Critical couplings of the finite-range well (1 − √r)/√r, from Birman–Schwinger traces

In the continuum in three dimensions, H = −∇² − g v(r) (ħ = 1, mass ½), with v(r) = (1 − √r)/√r for r < 1 and v = 0 beyond. Bound states with ℓ = 0 appear at couplings g₁ < g₂ < …. Bound the first two from the sums Tₙ = Σⱼ gⱼ⁻ⁿ, then repeat for ℓ = 1 and for ℓ = 2.

Bounds are rounded outwards (lower ones down, upper ones up). Percentages come from the printed numbers.

At zero energy the radial function is f, with f″ + 2f′/r = −g v f and f(0) = 1. It joins 1/r at r = 1 when the Jost function D(g) = f(1) + f′(1) vanishes. In f = Σ(−g)ⁿfₙ, with f₀ = 1, the step from v fₙ to fₙ₊₁ turns r^p into r^(p+2)/((p + 2)(p + 3)). With D = Σ(−g)ⁿdₙ, so that dₙ₊₁ = ∫₀¹ r v fₙ dr:

v f₀ = 1/√r − 1
f₁ = 4r^(3/2)/15 − r²/6
d₁ = 2/3 − 1/2 = 1/6 ≈ 0.1666667
v f₁ = 4r/15 − 13r^(3/2)/30 + r²/6
f₂ = r³/45 − 26r^(7/2)/945 + r⁴/120
d₂ = 4/45 − 13/105 + 1/24 = 17/2520 ≈ 0.006746032
v f₂ = r^(5/2)/45 − 47r³/945 + 271r^(7/2)/7560 − r⁴/120
f₃ = 4r^(9/2)/4455 − 47r⁵/28350 + 271r^(11/2)/270270 − r⁶/5040
d₃ = 2/405 − 47/4725 + 271/41580 − 1/720 = 299/2494800 ≈ 0.0001198493
d₄ = 589/495331200, d₅ ≈ 7.515017×10⁻⁹

Decimals are shown rounded, and later steps use unrounded values. D is the determinant Π(1 − g/gⱼ) of a positive kernel, so T₁ = d₁, T₂ = d₁T₁ − 2d₂, and so on by Newton's identities:

T₂ = 1/36 − 17/1260 = 1/70 ≈ 0.01428571
T₃ = 1/420 − 17/15120 + 299/831600 = 4/2475 ≈ 0.001616162
T₄ = 2/7425 − 17/176400 + 299/14968800 − 589/123832800 = 109/579150 ≈ 0.0001882069
T₅ ≈ 0.00002201666

Positivity means Tₙ^(−1/n) < g₁ < Tₙ₋₁/Tₙ. By Bonferroni's inequalities, the first zero of D cut off at order n is a lower bound for odd n and an upper one for even n. A validated node count gives 8.540200 < g₁ < 8.540201, and brackets give each printed bound's relative error, from the middle of that interval.

n | Tₙ^(−1/n) | Tₙ₋₁/Tₙ | zero at order n
1 | 6.00 (30%) | none | 6.00 (30%)
2 | 8.36 (2.1%) | 11.67 (37%) | 10.27 (20%)
3 | 8.521 (0.22%) | 8.84 (3.5%) | 8.463 (0.90%)
4 | 8.5377 (0.029%) | 8.588 (0.56%) | 8.5447 (0.053%)
5 | 8.53983 (0.0043%) | 8.5484 (0.096%) | 8.54003 (0.0020%)

Four traces also define a 2×2 Ritz problem, (T₁ − gT₂)(T₃ − gT₄) = (T₂ − gT₃)², or g² − (2915/27)g + 17875/21 = 0. Its roots G₁ ≈ 8.5633 and G₂ ≈ 99.400 give g₁ ≤ 8.564, 2.0 times closer than T₃/T₄, and g₂ ≤ 99.4. Taking G₂⁻⁴ ≈ 1.02×10⁻⁸ out of T₄ raises that trace's bound from 8.53770 to g₁ ≥ 8.53782, which removes 4.8% of its error. Taking G₁⁻² ≈ 0.013637 out of T₂ gives g₂ ≥ 39.2, which is 16% below the node count's g₂ ≈ 46.500.

For ℓ = 1, the divisor is (p + 2)(p + 5) and D = f(1) + f′(1)/3:
v f₀ = 1/√r − 1
f₁ = 4r^(3/2)/27 − r²/10
d₁ = 2/9 − 1/6 = 1/18 ≈ 0.05555556
v f₁ = 4r/27 − 67r^(3/2)/270 + r²/10
f₂ = 2r³/243 − 134r^(7/2)/12285 + r⁴/280
d₂ = 4/243 − 67/2835 + 1/120 = 79/68040 ≈ 0.001161082
v f₂ = 2r^(5/2)/243 − 2116r³/110565 + 1423r^(7/2)/98280 − r⁴/280
f₃ = 8r^(9/2)/32805 − 529r⁵/1105650 + 1423r^(11/2)/4594590 − r⁶/15120
d₃ = 4/6561 − 2116/1658475 + 1423/1621620 − 1/5040 = 33881/2627024400 ≈ 0.00001289710
d₄ ≈ 8.908680×10⁻⁸
T₂ = 1/324 − 79/34020 = 13/17010 ≈ 0.0007642563
T₃ = 13/306180 − 79/1224720 + 33881/875674800 = 911/54729675 ≈ 0.00001664545
T₄ ≈ 9.247472×10⁻⁷ − 8.873640×10⁻⁷ + 7.165056×10⁻⁷ − 3.563472×10⁻⁷ ≈ 3.975416×10⁻⁷
Then g² − 350.0304g + 12733.66 = 0, so 39.82 ≤ g₁ ≤ 41.3 and, from T₂, 75 ≤ g₂ ≤ 309.

For ℓ = 2, the divisor is (p + 2)(p + 7) and D = f(1) + f′(1)/5:
v f₀ = 1/√r − 1
f₁ = 4r^(3/2)/39 − r²/14
d₁ = 2/15 − 1/10 = 1/30 ≈ 0.03333333
v f₁ = 4r/39 − 95r^(3/2)/546 + r²/14
f₂ = r³/234 − 190r^(7/2)/32487 + r⁴/504
d₂ = 4/585 − 19/1911 + 1/280 = 107/229320 ≈ 0.0004665969
v f₂ = r^(5/2)/234 − 1973r³/194922 + 6107r^(7/2)/779688 − r⁴/504
f₃ = 2r^(9/2)/20007 − 1973r⁵/9746100 + 6107r^(11/2)/45026982 − r⁶/33264
d₃ = 1/5265 − 1973/4873050 + 6107/21441420 − 1/15120 = 14429/3859455600 ≈ 3.738610×10⁻⁶
d₄ ≈ 1.963581×10⁻⁸
T₂ = 1/900 − 107/114660 = 17/95550 ≈ 0.0001779173
T₃ = 17/2866500 − 107/6879600 + 14429/1286485200 = 61/38288250 ≈ 1.593178×10⁻⁶
T₄ ≈ 5.310594×10⁻⁸ − 8.301567×10⁻⁸ + 1.2462034×10⁻⁷ − 7.854325×10⁻⁸ ≈ 1.616736×10⁻⁸
Then g² − 755.2642g + 63421.19 = 0, so 88.6 ≤ g₁ ≤ 96.3 and, from T₃, 128 ≤ g₂ ≤ 660.

In these two cases node counts give g₁ ≈ 40.076 and 90.400, and g₂ ≈ 102.42 and 176.79, so g₂/g₁ goes from 5.44 to 2.56 and 1.96. Bargmann's 1/T₁ now falls short of g₁ by 55% and 67%, and T₂^(−1/2) by 9.7% and 17%. These intervals don't order the second ℓ = 0 level and the first ℓ = 2 level, which the node count puts at g ≈ 46.500 and 90.400.